Inner projections for two anyons with statistics parameter 2/3 in a trap, with inverse-quartic repulsion

Two anyons in a plane gain the phase exp(iπα), α = 2/3, on exchange, and their wavefunction vanishes at contact. They have H = ½(p₁² + p₂² + r₁² + r₂²) + V in oscillator units, with V = 20/r⁴ at distance r. E is the lowest level with relative angular momentum −2 + α and an unexcited centre of mass.

Bounds are rounded outwards (lower ones down, upper ones up). Gaps come from the printed numbers.

Write the state as f(r) times the free r^(4/3) exp(−r²/4). On f, H = 10/3 + K + V, and means ⟨…⟩ have the weight r^(11/3) exp(−r²/2). Here Krᵏ = k rᵏ − k(k + 8/3) rᵏ⁻², so Kr = −(11/3)/r + r and Kr² = −28/3 + 2r². Its levels are 0, 2, 4, … ⟨Krᵏ⟩ = 0 and ⟨r⟩ = μ = √2 Γ(17/6)/Γ(7/3) ≈ 2.048363 give ⟨r⁻¹⟩ = (3/11)μ, ⟨r²⟩ = 14/3, ⟨r³⟩ = (17/3)μ, ⟨r⁴⟩ = 280/9, ⟨r⁵⟩ = (391/9)μ, ⟨r⁶⟩ = 7280/27, ⟨r⁷⟩ = (11339/27)μ and ⟨r⁸⟩ = 232960/81.

Schwarz's inequality gives V ≥ |g⟩⟨g|/⟨g²/V⟩ for any g. Choosing g = (K − ε)f makes this weaker repulsion solvable: it lifts as many of K's levels above ε as the quadratic form G = ⟨fg⟩ + ⟨g²/V⟩ has negative directions. Try f = 1, with Kf = 0 and 1/V = r⁴/20:
⟨r⁴f²⟩ = ⟨r⁴⟩ = 280/9.
So G = (14/9)ε² − ε, negative from 0 to 0.643. Hence E − 10/3 ≥ 0.642.

At ε = 1.185, one level must be lifted:
f = 1 − r − 0.078r²
g ≈ 3.66667/r − 0.457 + 0.185r − 0.06357r² (used unrounded)
⟨fg⟩ ≈ ⟨3.6666667/r − 4.1236667 + 0.356r − 0.212924r² + 0.04914r³ + 0.00495846r⁴⟩ ≈ −1.61508
⟨g²/V⟩ ≈ ⟨0.67222222r² − 0.16756667r³ + 0.078275783r⁴ − 0.0317635r⁵ + 0.004616399r⁶ − 0.001176045r⁷ + 0.00020205725r⁸⟩ ≈ 1.61481.
G ≈ −0.00027 < 0, so E − 10/3 ≥ 1.185. Bazley's projection on 1, 2, 4, 8 and 16 of K's eigenfunctions gives 0.642, 1.074, 1.2003, 1.2048 and 1.20667.

Building f from the first n of 1, r, r², …, with Rayleigh–Ritz in the same, encloses E − 10/3. Gaps are relative to V's shift of this level, about 1.21.
n | lower | upper | gap | time
2 | 1.16 | 1.55 | 32% | 8 ms
3 | 1.185 | 1.232 | 3.9% | 8 ms
4 | 1.198 | 1.211 | 1.1% | 10 ms
6 | 1.2069 | 1.2093 | 0.20% | 20 ms
8 | 1.20707 | 1.20746 | 0.032% | 30 ms
12 | 1.207316 | 1.207345 | 0.0024% | 60 ms
16 | 1.2073213 | 1.2073260 | 0.00039% | 0.097 s
24 | 1.20732351 | 1.20732362 | 9.1×10⁻⁶% | 0.23 s
So 4.54065684 ≤ E ≤ 4.54065696.